Sums of squares for a spin-½ chain with XXZ, ZXX, XZ and ZX terms

Each site n ∈ ℤ has a spin ½, with Pauli matrices Xₙ, Yₙ, Zₙ, and

H = Σₙ [−XₙXₙ₊₁Zₙ₊₂ − ZₙXₙ₊₁Xₙ₊₂ + 0.75 (XₙZₙ₊₁ + ZₙXₙ₊₁)].

Bound the ground-state energy per site, e, by writing H as a constant plus squares.

Bounds are rounded outwards (lower ones down, upper ones up). Gaps come from the printed numbers.

Term by term, e ≥ −3.5. Anticommuting terms do better, with a term shared among its translates where that helps: (−0.5X₁X₂Z₃ + 0.75X₁Z₂ − 0.5X₂X₃Z₄)² = 1.0625 and (−0.5Z₁X₂X₃ − 0.5Z₂X₃X₄ + 0.75Z₃X₄)² = 1.0625, so e ≥ −√1.0625 − √1.0625 ≥ −2.062.

A square A†A has a nonnegative mean, and a Pauli string's lies in [−1, 1]. Write ≃ for equality once summed over translates.
A = 7 − Z₃ + 2Z₂X₃ + 3Z₃X₄ − 4Z₁X₂X₃ − 3Z₂X₃X₄ has A†A = 88 − 14Z₃ − 18X₄ + 28Z₂X₃ + 42Z₃X₄ − 56Z₁X₂X₃ − 42Z₂X₃X₄ ≃ 88 − 18X₁ − 14Z₁ + 70Z₁X₂ − 98Z₁X₂X₃.
B = 7 + 2X₃ + 2X₂Z₃ + 3X₃Z₄ − 3X₁X₂Z₃ − 3X₃X₄Z₅ has B†B = 84 − 12X₁ + 28X₃ + 12Z₄ + 28X₂Z₃ + 42X₃Z₄ − 12X₄Z₅ − 42X₁X₂Z₃ − 42X₃X₄Z₅ ≃ 84 + 16X₁ + 12Z₁ + 58X₁Z₂ − 84X₁X₂Z₃.
The summand of H is then ≃ (1/98) A†A + (1/84) B†B − 93/49 − (1/147) X₁ + (5/84) X₁Z₂ + (1/28) Z₁X₂, so e ≥ −93/49 − 1/147 − 5/84 − 1/28 = −2.

A better choice:
C = 10 − Z₃ + 4Z₂X₃ + 3Z₃X₄ − 5Z₁X₂X₃ − 3Z₂X₃X₄ − 3Z₃X₄X₅ has C†C = 169 − 20Z₃ − 30X₄ − 18X₅ + 80Z₂X₃ + 60Z₃X₄ + 6X₄X₅ − 100Z₁X₂X₃ − 60Z₂X₃X₄ − 60Z₃X₄X₅ ≃ 169 − 48X₁ − 20Z₁ + 6X₁X₂ + 140Z₁X₂ − 220Z₁X₂X₃.
D = 11 + 3X₃ − Z₃ + 3X₂Z₃ + 5X₃Z₄ − 4X₁X₂Z₃ − 5X₃X₄Z₅ has D†D = 206 − 24X₁ − 6X₂ + 66X₃ − 22Z₃ + 30Z₄ + 8X₁X₂ + 66X₂Z₃ + 110X₃Z₄ − 30X₄Z₅ − 88X₁X₂Z₃ − 110X₃X₄Z₅ ≃ 206 + 36X₁ + 8Z₁ + 8X₁X₂ + 146X₁Z₂ − 198X₁X₂Z₃.
E = 2 − iY₁ + X₂ + 2Z₁X₂ + Z₂X₃ − Z₂X₃X₄ has E†E = 12 + 4Z₁ + 4X₂ − 2X₄ − 4X₁X₂ + 8Z₁X₂ + 4Z₂X₃ − 4Z₂X₃X₄ ≃ 12 + 2X₁ + 4Z₁ − 4X₁X₂ + 12Z₁X₂ − 4Z₁X₂X₃.
The summand of H is then ≃ 0.00433 C†C + 0.00505 D†D + 0.012 E†E − 1.91607 + 0.00204 X₁ − 0.0018 Z₁ − 0.01838 X₁X₂ + 0.0127 X₁Z₂ − 0.0002 Z₁X₂ − 0.0001 X₁X₂Z₃ + 0.0006 Z₁X₂X₃, so e ≥ −1.95189, after subtracting the sizes of the leftover strings.

Matrix-product states of bond dimension χ give e ≤ −1.725 (χ = 2), −1.748 (χ = 4) and −1.750 (χ = 8 to 32). From its unrounded means, the best has ⟨C†C⟩ = 16.6, ⟨D†D⟩ = 16.3 and ⟨E†E⟩ = 2.3. With their weights these contribute 0.072 + 0.082 + 0.028 = 0.182 to its excess of about 0.202 over −1.95189, and the leftover strings the rest. The best product state found has −1.494, which puts the correlation energy at about 0.256. Gaps to −1.750 below are fractions of that.

A semidefinite program finds the best squares built from all strings, of limited length, in a window of sites, with leftover terms of H bounded by their size:

most factors | most sites spanned | window | strings | e ≥ | gap | time
1 | 1 | 4 | 13 | −3.5 | 684% | 0.02 s
1 | 1 | 12 | 37 | −3.5 | 684% | 0.03 s
2 | 2 | 4 | 40 | −1.946 | 77% | 0.04 s
2 | 2 | 10 | 112 | −1.873 | 48% | 0.5 s
2 | 3 | 6 | 100 | −1.787 | 14% | 0.3 s
3 | 3 | 4 | 112 | −1.813 | 25% | 0.2 s
3 | 3 | 6 | 208 | −1.781 | 12% | 2 s
2 | 3 | 10 | 184 | −1.770 | 7.8% | 3 s

So −1.770 ≤ e ≤ −1.750. The lower bound comes from the row (2, 3, 10), by a separate certificate that is not printed. The row (2, 3, 6) falls from −1.787 to −1.807 when the squares may not use Xₙ anywhere, −1.794 without XₙZₙ₊₁, −1.794 without ZₙXₙ₊₁, −1.794 without Zₙ, −1.794 without XₙXₙ₊₂, −1.792 without XₙYₙ₊₁, −1.792 without YₙXₙ₊₁ and −1.791 without XₙXₙ₊₁. Other strings, which it uses no more than these, were not tested.

uncertified mean | best row's optimum | trial state
XₙXₙ₊₁Zₙ₊₂ | 0.484 | 0.460
ZₙXₙ₊₁Xₙ₊₂ | 0.484 | 0.460
XₙZₙ₊₁ | −0.534 | −0.553
ZₙXₙ₊₁ | −0.534 | −0.553
Xₙ | −0.638 | −0.690
Zₙ | 0.410 | 0.467
XₙXₙ₊₁ | 0.360 | 0.416